Relaxation rate of a facilitated spin chain with a softened constraint

In equilibrium the sites of an infinite chain independently hold 0 or 1, with probabilities 2/3 and 1/3. Site i is redrawn at rate 1 if at least one of the sets {i − 2, i + 1}, {i − 1, i + 1}, {i − 1, i + 2} and {i + 1, i + 2} holds only 1's, and at rate 1/10 otherwise. Bound the generator's gap Δ.

All bounds are rounded outwards (lower ones down, upper ones up). The percentage width comes from the printed bounds, as does the percentage after “at least”, which is rounded down.

Minus the generator is H = Σhᵢ, where hᵢ = g(1 − average over site i), and the rate g depends on the context, which is written with a dot for that site. Comparison with independent sites gives Δ ≥ 1/10.

On 2 free sites (in parentheses) between fixed ones, the nonzero blocks of H are
00(00,01,10,11)00: [[2,−1,−1,0], [−2,3,0,−1], [−2,0,3,−1], [0,−2,−2,4]]/30, eigenvalues 0, 1/10 (×2), 1/5
00(00,01,10,11)01 (and 3 more with this spectrum): [[2,−1,−1,0], [−2,3,0,−1], [−2,0,12,−10], [0,−2,−20,22]]/30, characteristic polynomial x(10x − 1)(50x² − 60x + 7), eigenvalues 0, 1/10, (6 − √22)/10, (6 + √22)/10
00(00,01,10,11)10 (and 4 more with this spectrum): [[2,−1,−1,0], [−2,12,0,−10], [−2,0,12,−10], [0,−20,−20,40]]/30, characteristic polynomial x(5x − 2)(5x² − 9x + 1), eigenvalues 0, (9 − √61)/10, 2/5, (9 + √61)/10
00(00,01,10,11)11 (and 1 more with this spectrum): [[11,−10,−1,0], [−20,30,0,−10], [−2,0,12,−10], [0,−20,−20,40]]/30, characteristic polynomial x(x − 1)(10x² − 21x + 5), eigenvalues 0, (21 − √241)/20, 1, (21 + √241)/20
01(00,01,10,11)10 (and 3 more with this spectrum): [[2,−1,−1,0], [−2,3,0,−1], [−2,0,3,−1], [0,−2,−2,4]]/3, eigenvalues 0, 1 (×2), 2

On 3 free sites, the slowest blocks of H are
00(000,001,010,011,100,101,110,111)00: [[3,−1,−1,0,−1,0,0,0], [−2,4,0,−1,0,−1,0,0], [−2,0,4,−1,0,0,−1,0], [0,−2,−2,14,0,0,0,−10], [−2,0,0,0,4,−1,−1,0], [0,−2,0,0,−2,14,0,−10], [0,0,−2,0,−2,0,5,−1], [0,0,0,−20,0,−20,−2,42]]/30, characteristic polynomial x(10x − 1)(5x − 1)(50x² − 30x + 3)(500x³ − 1050x² + 320x − 23), eigenvalues 0, 1/10, 0.109, (3 − √3)/10, 1/5, …
01(000,001,010,011,100,101,110,111)00 (and 1 more with this spectrum): [[3,−1,−1,0,−1,0,0,0], [−2,22,0,−10,0,−10,0,0], [−2,0,13,−1,0,0,−10,0], [0,−20,−2,32,0,0,0,−10], [−2,0,0,0,4,−1,−1,0], [0,−20,0,0,−2,32,0,−10], [0,0,−20,0,−2,0,23,−1], [0,0,0,−20,0,−20,−2,42]]/30, characteristic polynomial x(10x − 1)(50x² − 60x + 7)(2500x⁴ − 11000x³ + 15875x² − 8375x + 986), eigenvalues 0, 1/10, (6 − √22)/10, 0.162, 1.05, …

Upper bounds. A test function Σₓe^(ikx)uₓ gives Δ ≤ f/S, its Dirichlet form over its variance, per site. Below, [w] is 1 where the string w occurs and 0 elsewhere. For u = [000] at k = 0, f sums probability × rate × |change|² over one direction of each move that contributes: 00(1→0)00 16/243 × 1/15 × 9; 00(1→0)01 8/243 × 1/15 × 4; 00(1→0)10 8/243 × 1/15 × 1; 00(1→0)11 4/243 × 2/3 × 1; 10(1→0)00 8/243 × 1/15 × 4; 10(1→0)01 4/243 × 1/15 × 1; 1(1→0)00 4/81 × 1/15 × 1. S is the Fourier sum of the covariances at all distances, and both come from unrounded values. The best few distinct bounds from each length of string, with k the best multiple of π/2 or π/3 for each u:
u | mean | covariance at distance 0, 1, … | k | S | f | Δ ≤
[0] | 2/3 | 2/9 | 0 | 2/9 | 34/405 | 17/45
[00] | 4/9 | 20/81, 8/81 | 0 | 4/9 | 4/45 | 1/5
[10] | 2/9 | 14/81, −4/81 | π | 22/81 | 46/405 | 23/55
[000] | 8/27 | 152/729, 80/729, 32/729 | 0 | 376/729 | 272/3645 | 34/235
[100] | 4/27 | 92/729, −16/729, −16/729 | π/2 | 124/729 | 196/3645 | 49/155
[0000] | 16/81 | 1040/6561, 608/6561, 320/6561, 128/6561 | 0 | 3152/6561 | 0.0749 | 0.156
[00000] | 32/243 | 0.114, 0.0704, 0.0412, 0.0217, … | 0 | 0.398 | 0.0684 | 0.172
[000000] | 64/729 | 0.0801, 0.0508, 0.0313, 0.0183, … | 0 | 0.308 | 0.0587 | 0.191
Optimizing u on 2, 3, 7, 9 sites (2, 4, 64, 256 parameters, 0.7 s) gives Δ ≤ 0.192, 0.1419, 0.13496, 0.13486 at k = 0.

Lower bounds. Let εₘ be the least nonzero level of m consecutive terms with the worst fixed boundary. Terms more than 2 apart commute, so their products are ≥ 0, and ‖h‖ ≤ 1. Squaring the block and adding its translates, as Knabe did, then gives Δ ≥ (mεₘ − 2²)/(m − 2), which no length below makes positive. More flexibly, a semidefinite program makes Σᵢⱼhᵢhⱼ/(m − |i − j|) − γΣhᵢ/m + Y⊗1 − 1⊗Y ≥ 0 on the block, where Y acts on the excited states of m − 1 terms, within each class of strings that they connect. Over all translates Y cancels and only distant products are missing, so H² ≥ γH and Δ ≥ γ.
m | largest matrix | εₘ ≥ | that boundary | unknowns in Y | γ | seconds
3 | 8 | 1/10 | 00…00 | 96 | 0.0460 | 0.1
4 | 16 | 1/10 | 00…00 | 448 | 0.1250 | 0.2
5 | 32 | 1/10 | 00…00 | 1920 | 0.1336 | 3
6 | 64 | 1/10 | 00…00 | 7936 | 0.13451 | 74
7 | 128 | 0.099999 | 00…00 | – | not run | 0.1
8 | 256 | 0.099999 | 00…00 | – | not run | 0.5

What mattered at m = 5. Each version of that inequality is limited by a worst block state (uncertified), whose products at distance 0, 1, … add up to about the best γ, in units of its energy. With Y = 0 it has 84, 6, 9, 1, <1% of its energy on successive terms, whereas Y forces equal shares.
version | % of its energy in the leading contexts | products by distance | γ
Y = 0 | 00·00: 36, 00·11: 20, 00·10: 18, 00·01: 12, the rest: 14 | 0.3904, −0.1076, −0.2485, 0.0101, 0.0079 | 0.0523
no products beyond distance 2 | 00·00: 37, 10·00: 14, 00·01: 10, 00·10: 10, the rest: 29 | 0.220, −0.039, −0.068 | 0.113
full | 00·00: 48, 10·00: 12, 00·01: 12, 00·10: 8, the rest: 20 | 0.186, −0.026, −0.037, 0.007, 0.004 | 0.1336

So 0.13451 ≤ Δ ≤ 0.13486, a width of 0.26% of the upper bound. The level ε₈ ≤ 0.100001, with ≈0, ≈0, ≈0, ≈0, ≈0, ≈0, ≈0, 100% of its energy on successive terms (averaged over its degenerate states), lies at least 25% below Δ: the ends put it inside the bulk gap.